From DQ towards DQG, one inequality at a time: SnH, (5e, 5o)

The bond length is set to 1.79 Å. H is the Coulomb Hamiltonian of 5 electrons in the 5 natural orbitals of a ²B₂ CASSCF/def2-SVP (core potential on Sn) solution, with 9 inner orbitals (4 a₁, 1 a₂, 2 b₁, 2 b₂) kept full. This finite model is defined by its integrals in double precision, and its lower bounds say nothing about the continuum.

Orbitals (C2v labels; main atomic weights):
1 (a₁): σ; Sn 5s 46%, H 1s 40%
2 (a₁): σ on Sn; Sn 5s 46%, Sn 5p 37%
3 (b₂), 4 (b₁): Sn 5pπ
5 (a₁): σ*; Sn 5p 48%, H 1s 43%

The determinant Φ with occupations |22100⟩ and unpaired spins up lies at −213.8932 hartree. E is H's lowest doublet eigenvalue, in millihartree (mEh) from there, and −E will be called the correlation energy. Starting from the DQ lower bound, how much does each short violated inequality of type G buy?

Energy bounds are rounded outwards (lower ones down, upper ones up). The gaps and percentages that follow come from the printed numbers.

⟨H⟩ is linear in the one- and two-electron density matrices (the moments), so its minimum under conditions that every state obeys is a lower bound, here certified in interval arithmetic. The minimizing moments are called the optimum. With annihilators a, occupations n = a†a and their total N, ⟨B†B⟩ ≥ 0 for any linear combination B of monomials aa (D), a†a† (Q) or a†a (G). With S_z = S = 1/2, the sum rules are ⟨X(N↑ − 3)⟩ = ⟨X(N↓ − 2)⟩ = ⟨XS₊⟩ = 0 for X = 1 or a†a.

Full CI (18 ²B₂ functions) gives a state Ψ with the leading weights |22100⟩ 0.958, |20120⟩ 0.017, |11102⟩ 0.0062, |02102⟩ 0.0055, |11120⟩ 0.0055, |20102⟩ 0.0051 and occupations 1.974, 1.943, 1.000, 0.047, 0.036. Ψ proves E ≤ −31.952 and is numerically exact, so a lower bound's gap to that is its own slack. DQ gives E ≥ −44.91, a gap of 41% of the correlation energy, and DQG gives E ≥ −32.917 (3.0%, in 0.1 s). Each step below finds a few monomials that expose a violation in the last optimum, imposes the condition on all their combinations (a small block of its matrix), and minimizes again. Progress is given as a share of the way from DQ to DQG. Moments are uncertified, and those of the DQ optimum include the occupations 1.954, 1.924, 1.008, 0.069, 0.046.

Step 1. The optimum violates G on orbital 3 [Sn 5pπ]. For B = a†₃↑a₃↓, B†B = (1−n₃↑)n₃↓ = n₃↓ − n₃↑n₃↓ has the mean 0.001 in Ψ, but −0.019 in that optimum. Then E ≥ −44.13, up by 0.78, and 6.5% of the way.

Step 2. The optimum violates G on orbital 4 [Sn 5pπ]. For B = a†₄↑a₄↓, B†B = (1−n₄↑)n₄↓ = n₄↓ − n₄↑n₄↓ has the rounded mean 0.000 in Ψ, but −0.015 in that optimum. Then E ≥ −43.55, up by 0.58, and 11% of the way.

Step 3. The optimum violates G on orbital 5 [σ*]. For B = a†₅↑a₅↓, B†B = (1−n₅↑)n₅↓ = n₅↓ − n₅↑n₅↓ has the rounded mean 0.000 in Ψ, but −0.013 in that optimum. Then E ≥ −41.17, up by 2.38, and 31% of the way.

Step 4. The optimum violates G on orbitals 1 [σ] and 2 [σ on Sn]. Take B₁ = a†₁↑a₂↓ and B₂ = a†₂↑a₂↓.
rounded mean of | Ψ | after step 3
B₁†B₁ = (1−n₁↑)n₂↓ = n₂↓ − n₁↑n₂↓ | 0.006 | 0.002
B₂†B₂ = (1−n₂↑)n₂↓ = n₂↓ − n₂↑n₂↓ | 0.006 | −0.003
B₁†B₂ = −n₂↓a†₂↑a₁↑ | 0.003 | 0.010
The last column's −0.003 for B₂ is already impossible, and the cross term makes it worse. For B = B₁ − B₂, ⟨B†B⟩ = 0.002 − 0.003 − 2×0.010 = −0.021, against 0.006 in Ψ. Then E ≥ −40.12, up by 1.05, and 40% of the way.

Step 5. The optimum violates G on orbitals 1 [σ], 3 [Sn 5pπ] and 5 [σ*]. Take B₁ = a†₅↑a₁↓ and B₂ = a†₃↑a₃↓.
rounded mean of | Ψ | after step 4
B₁†B₁ = n₁↓(1−n₅↑) = n₁↓ − n₁↓n₅↑ | 0.977 | 0.974
B₂†B₂ = (1−n₃↑)n₃↓ = n₃↓ − n₃↑n₃↓ | 0.001 | 0.000
B₁†B₂ = a†₁↓a₅↑a†₃↑a₃↓ = −a†₁↓a†₃↑a₅↑a₃↓ | −0.034 | −0.090
For B = B₁ + 7B₂, the last column gives ⟨B†B⟩ = 0.974 + 49×0.000 − 14×0.090 = −0.286, against 0.550 in Ψ. Then E ≥ −39.84, up by 0.28, and 42% of the way.

Step 6. The optimum violates G on orbitals 1 [σ] and 2 [σ on Sn]. Take B₁ = a†₁↓a₂↓ and B₂ = a†₁↑a₂↑.
rounded mean of | Ψ | after step 5
B₁†B₁ = (1−n₁↓)n₂↓ = n₂↓ − n₁↓n₂↓ | 0.014 | 0.005
B₂†B₂ = (1−n₁↑)n₂↑ = n₂↑ − n₁↑n₂↑ | 0.012 | 0.002
B₁†B₂ = a†₂↓a₁↓a†₁↑a₂↑ = −a†₁↑a†₂↓a₂↑a₁↓ | 0.006 | 0.012
In the last column the cross term's size exceeds the Cauchy–Schwarz limit √(0.005×0.002) = 0.003. For B = B₁ − B₂, ⟨B†B⟩ = 0.005 + 0.002 − 2×0.012 = −0.017, against 0.014 in Ψ. Then E ≥ −39.68, up by 0.16, and 44% of the way.

Step 7. The optimum violates G on orbitals 1 [σ] and 2 [σ on Sn]. Take B₁ = a†₂↑a₁↓ and B₂ = a†₁↑a₂↓.
rounded mean of | Ψ | after step 6
B₁†B₁ = n₁↓(1−n₂↑) = n₁↓ − n₁↓n₂↑ | 0.022 | 0.014
B₂†B₂ = (1−n₁↑)n₂↓ = n₂↓ − n₁↑n₂↓ | 0.006 | 0.004
B₁†B₂ = a†₁↓a₂↑a†₁↑a₂↓ = −a†₁↑a†₁↓a₂↓a₂↑ | −0.009 | −0.016
In the last column the cross term's size exceeds the Cauchy–Schwarz limit √(0.014×0.004) = 0.007. For B = B₁ + B₂, ⟨B†B⟩ = 0.014 + 0.004 − 2×0.016 = −0.014, against 0.010 in Ψ. Then E ≥ −39.17, up by 0.51, and 48% of the way.

Step 8. The optimum violates G on orbital 5 [σ*]. For B = a†₅↓a₅↑, B†B = n₅↑(1−n₅↓) = n₅↑ − n₅↑n₅↓ has the mean 0.001 in Ψ, but −0.006 in that optimum. Then E ≥ −38.86, up by 0.31, and 50% of the way.

Step 9. The optimum violates G on orbitals 1 [σ], 3 [Sn 5pπ] and 5 [σ*]. Take B₁ = a†₃↓a₁↓ and B₂ = a†₃↑a₅↑.
rounded mean of | Ψ | after step 8
B₁†B₁ = n₁↓(1−n₃↓) = n₁↓ − n₁↓n₃↓ | 0.986 | 0.971
B₂†B₂ = (1−n₃↑)n₅↑ = n₅↑ − n₃↑n₅↑ | 0.001 | 0.004
B₁†B₂ = a†₁↓a₃↓a†₃↑a₅↑ = a†₁↓a†₃↑a₅↑a₃↓ | 0.034 | 0.094
For B = B₁ − 7B₂, the last column gives ⟨B†B⟩ = 0.971 + 49×0.004 − 14×0.094 = −0.149, against 0.559 in Ψ. Then E ≥ −38.81, up by 0.05, and 51% of the way.

Step 10. The optimum violates G on orbitals 2 [σ on Sn], 3 [Sn 5pπ] and 5 [σ*]. Take B₁ = a†₃↑a₅↓ and B₂ = a†₃↑a₂↓.
rounded mean of | Ψ | after step 9
B₁†B₁ = (1−n₃↑)n₅↓ = n₅↓ − n₃↑n₅↓ | 0.000 | 0.004
B₂†B₂ = n₂↓(1−n₃↑) = n₂↓ − n₂↓n₃↑ | 0.001 | 0.002
B₁†B₂ = (1 − n₃↑)a†₅↓a₂↓ | 0.000 | 0.008
In the last column the cross term's size exceeds the Cauchy–Schwarz limit √(0.004×0.002) = 0.003. For B = B₁ − B₂, ⟨B†B⟩ = 0.004 + 0.002 − 2×0.008 = −0.010, against 0.001 in Ψ. Then E ≥ −38.78, up by 0.03, and 51% of the way.

Some later steps, taken in the same way:
step | type | the block's lowest eigenvalue | E ≥ | of the way | gap over −E
15 | G | −0.0040 | −38.07 | 57% | 19%
20 | G | −0.0024 | −37.28 | 64% | 17%
30 | G | −0.0016 | −36.22 | 72% | 13%
40 | G | −0.0011 | −36.00 | 74% | 13%

At step 10, withdrawing the block of step 1, 2, 3, 4, 5, 6, 7, 8, 9 or 10 would cost under 0.01, 1.11, 1.88, 0.88, 0.46, 0.17, 0.52, 0.34, 0.08 or 0.03 mEh. After step 40, the whole matrix still has an eigenvalue of −0.014 in G.